A particle in a nonomino

· A B ·
C D E ·
F G H I

A to I are unit squares. Bound the lowest eigenvalue λ of the continuum −∇² in the lettered region, with ψ = 0 on its walls. Is the five-point finite-difference eigenvalue a bound here?

Bounds are rounded outwards (lower ones down, upper ones up). Gaps and percentages come from the printed bounds.

Enlarging the region lowers λ, so the enclosing 4×3 box gives λ ≥ π²(1/16 + 1/9) ≥ 1.713. Rounding it into a disc of the same area 9 also lowers it (Faber–Krahn), so λ ≥ 2.4048²π/9 ≥ 2.018. Along a wall-to-wall chord of length ℓ, the kinetic energy is at least π²/ℓ² per unit probability. Summed over the axis-parallel chords through a point, 1/ℓ² is 1/16 + 1/9 = 25/144 in G and H; 1/9 + 1/9 = 2/9 in D and E; 1/16 + 1/4 = 5/16 in F; 1/9 + 1/4 = 13/36 in A, B and C; 1/16 + 1 = 17/16 in I. So λ ≥ 25π²/144 ≥ 1.713.

The inscribed 2×3 rectangle ABDEGH gives λ ≤ 13π²/36 ≤ 3.565. A better trial state mixes the normalized ground states of two rectangles, each extended by zero: u₁ on ABDEGH (2×3, level 3.565) and u₂ on CDEFGH (3×2, level 3.565). Where they overlap, (∫uᵢuⱼ, ∫∇uᵢ·∇uⱼ) is (0.656, 1.44) for u₁u₂. These are rounded to the safe side, and ψ = u₁ + u₂ has ∫ψ² ≥ 3.312 and ∫|∇ψ|² ≤ 10.01, so λ ≤ 3.023.

Hersch's method gives each shared edge its own number p, and adds p∫ψ² over that edge to the energy on one side and −p∫ψ² on the other, which changes nothing in total. Each square then separates into intervals with these Robin coefficients at their ends (∞ at walls), and λ is at least the lowest square's level. The table gives each interval's two coefficients and its ground state, with rounded constants and coordinates measured within the square, and adds up the exact levels, each rounded down.

square | x ends: ground state | y ends: ground state | level ≥
A | (∞, 0.38): sin(1.78x) | (−1.19, ∞): sinh(0.769(1−y)) | 3.171 − 0.593 = 2.578
B | (−0.38, ∞): sin(1.28(1−x)) | (−0.67, ∞): sin(0.963(1−y)) | 1.645 + 0.927 = 2.572
C | (∞, −1.19): sinh(0.769x) | (0.38, ∞): sin(1.78(1−y)) | −0.593 + 3.171 = 2.578
D | (1.19, 0.34): cos(1.11x − 0.82) | (0.41, 1.19): cos(1.15y − 0.34) | 1.241 + 1.315 = 2.556
E | (−0.34, ∞): sin(1.32(1−x)) | (0.26, 0.67): cos(0.912y − 0.28) | 1.738 + 0.831 = 2.569
F | (∞, −0.67): sin(0.963x) | (∞, −0.38): sin(1.28y) | 0.927 + 1.645 = 2.572
G | (0.67, 0.42): cos(0.993x − 0.59) | (∞, −0.41): sin(1.26y) | 0.986 + 1.575 = 2.561
H | (−0.42, 2.72): sin(0.802(1−x) + 0.29) | (∞, −0.26): sin(1.39y) | 0.642 + 1.918 = 2.560
I | (−2.72, ∞): sinh(2.70(1−x)) | (∞, ∞): sin(πy) | −7.265 + 9.869 = 2.604

Hence λ ≥ 2.556, set by D. Subdividing tightens this. Each row below uses the optimal p on its grid for the lower bound, and Rayleigh–Ritz with piecewise biquadratic functions for the upper one. Graded parts grow as 1:3:5:… from both ends.

parts per side | numbers p | functions | lower | upper | gap/upper | time
1 | 11 | 23 | 2.564 | 2.720 | 5.7% | 7 ms
2 equal | 58 | 117 | 2.617 | 2.698 | 3.0% | 10 ms
4 equal | 260 | 521 | 2.652 | 2.691 | 1.4% | 30 ms
8 equal | 1096 | 2193 | 2.671 | 2.688 | 0.63% | 0.1 s
8 graded | 1096 | 2193 | 2.6779 | 2.6865 | 0.32% | 0.1 s
16 graded | 4496 | 8993 | 2.6837 | 2.6862 | 0.093% | 0.5 s

The certificate's 2.556 closes 81% of the gap between Faber–Krahn's 2.018 and the upper bound 2.6862.

On a box, the five-point Laplacian always underestimates λ. On this region it gives, in floating point:

spacing | inner points | eigenvalue | verdict
1/2 | 23 | 2.7107 | too high
1/3 | 61 | 2.7144 | too high
1/4 | 117 | 2.7105 | too high
1/6 | 283 | 2.7035 | too high
1/8 | 521 | 2.6992 | too high
1/12 | 1213 | 2.6945 | too high
1/16 | 2193 | 2.6921 | too high
1/24 | 5017 | 2.6898 | too high

So it is not a lower bound here.